Magnetization curves of an Ising model on the edge-decorated honeycomb lattice, with J₁ and J₂

The infinite edge-decorated honeycomb lattice has sites (2,0), (0,2) of type A and (3,0), (1,1), (0,3) of type B, repeated with periods (2,2) and (−2,4), with metric R² = x² + xy + y². Each site has a spin σ = ±1, and H = Σ J σᵢσⱼ, counting each pair once, with couplings labelled by symmetry class.

class | R² | example | pairs per site
1 | 1 | (2,0) to (1,1), A–B | 6/5
2 | 3 | (3,0) to (1,1), B–B | 6/5

Bound the least energy per site E₀ at each magnetization M from 0 to 1, for (J₁, J₂) = (20, 21), (5, 2) and (−5, 3).

With spatial averages M = ⟨σ⟩ and C = ⟨σᵢσⱼ⟩, the energy per site is E = (6/5)J₁C₁ + (6/5)J₂C₂. An inequality that holds in every state of a small cluster can be averaged over all the cluster's symmetry images. That makes it a linear constraint on these moments in any configuration, periodic or not. Below, a, b, c, … are the values on a cluster's sites, in order, and brackets give the classes of their pairs. Coexisting domains of two structures attain the chord between their points (M, E). Kanamori's method proves a chord to be E₀ by writing E minus the chord as a sum of nonnegative terms. Overall M = (2M_A + 3M_B)/5.

For (20, 21), E = 24C₁ + (126/5)C₂. A search of periodic cells suggests these structures, with moments (M_A, M_B, C₁, C₂):
I: σ = +1 only where x + y ≡ 1 mod 2 (5-site cell); (−1, 1/3, −1/3, −1/3); M = −1/5, E = −82/5
II: σ = −1 only where y ≡ 1 mod 2 (5-site cell); (1, −1/3, −1/3, −1/3); M = 1/5, E = −82/5
III: σ = −1 only where x + 2y ≡ 0 mod 6 (5-site cell); (1, 1/3, 1/3, −1/3); M = 3/5, E = −2/5
IV: σ = +1 everywhere; (1, 1, 1, 1); M = 1, E = 246/5

On the equilateral triangle a (2,−1), b (3,0), c (1,1) [types BBB; all pairs in class 2], ⟨(a+b+c)²⟩ = 3 + 6C₂ ≥ 1, as the sum is odd, so L₁ = 1 + 3C₂ ≥ 0.
On the triangle a (2,0), b (3,0), c (1,1) [types ABB; ab, ac in class 1; bc in 2], (a+b+c)² ≥ 1 gives L₂ = 1 + 2C₁ + C₂ ≥ 0.
Chord I–II is exact, as E + 82/5 = (22/5)L₁ + 12L₂ ≥ 0.
On the centred triangle a (2,−1), b (2,0), c (3,0), d (1,1) [types BABB; ab, bc, bd in 1; ac, ad, cd in 2], ⟨(a+b+c+d−1)²⟩ = 5 − 2M_A − 6M_B + 6C₁ + 6C₂ ≥ 1, so L₃ = 2 − M_A − 3M_B + 3C₁ + 3C₂ ≥ 0.
Chord II–III is exact, as E − (40M − 122/5) = (2/5)L₁ + 8L₃ + 8(1 − M_A) ≥ 0.
On (2,0), (1,1) [types AB; in class 1], L₄ = ⟨(1−a)(1−b)⟩ = 1 − M_A − M_B + C₁ ≥ 0.
On (3,0), (1,1) [types BB; in class 2], L₅ = ⟨(1−a)(1−b)⟩ = 1 − 2M_B + C₂ ≥ 0.
Chord III–IV is exact, as E − (124M − 374/5) = 24L₄ + (126/5)L₅ + (128/5)(1 − M_A) ≥ 0.

So in a field, with energy E − hM, M = 1/5 for 0 < h < 40, M = 3/5 for 40 < h < 124 and M = 1 for h > 124. A linear program at fixed M also bounds E₀, starting from the range that the one-site moments leave each term alone (Fréchet's inequalities). The table gives its bound at the M of II and III as larger clusters are admitted, and the worst gap there, relative to the 2296/125 by which II beats a random arrangement with the same M, which has E = 246/125.

M | 1/5 | 3/5 | gap
each term alone (Fréchet) | −186/5 | −2/5 | 113%
plus L on ≤ 3 sites | −82/5 | −2/5 | 0
plus L on ≤ 4 sites | −82/5 | −2/5 | 0

For (5, 2), E = 6C₁ + (12/5)C₂. The candidates are:
V: σ = +1 on type A and σ = −1 on type B; (1, −1, −1, 1); M = −1/5, E = −18/5
VI: σ = −1 on type A and σ = +1 on type B; (−1, 1, −1, 1); M = 1/5, E = −18/5
III: M = 3/5, E = 6/5
IV: M = 1, E = 42/5

Chord V–VI is exact, as E + 18/5 = (12/5)L₂ + (6/5)(1 + C₁) ≥ 0.
Chord VI–III is exact, as E − (12M − 6) = (3/5)L₃ + (21/5)L₄ + (3/5)L₅ ≥ 0.
Chord III–IV is exact, as E − (18M − 48/5) = 6L₄ + (12/5)L₅ + (6/5)(1 − M_A) ≥ 0.
So M = 1/5 for 0 < h < 12, M = 3/5 for 12 < h < 18 and M = 1 for h > 18.

For (−5, 3), E = −6C₁ + (18/5)C₂. The candidates are:
VII: σ = +1 only where x + 2y ≡ 0 mod 6 (5-site cell); (−1, −1/3, 1/3, −1/3); M = −3/5, E = −16/5
III: M = 3/5, E = −16/5
IV: M = 1, E = −12/5

On the sites of L₂, (b+c−a)² ≥ 1 gives L₆ = 1 − 2C₁ + C₂ ≥ 0.
Chord VII–III is exact, as E + 16/5 = (1/5)L₁ + 3L₆ ≥ 0.
Chord III–IV is exact, as E − (2M − 22/5) = (3/5)L₅ + 3L₆ + (4/5)(1 − M_A) ≥ 0.
So M = 3/5 for 0 < h < 2 and M = 1 for h > 2. At M = 3/5 the linear program's bound, with Fréchet's inequalities always kept, drops from −16/5 to −132/25 without L₆. No other single L matters there.

The searches whose results were kept took under 0.01 s, with candidate clusters and inequalities already listed.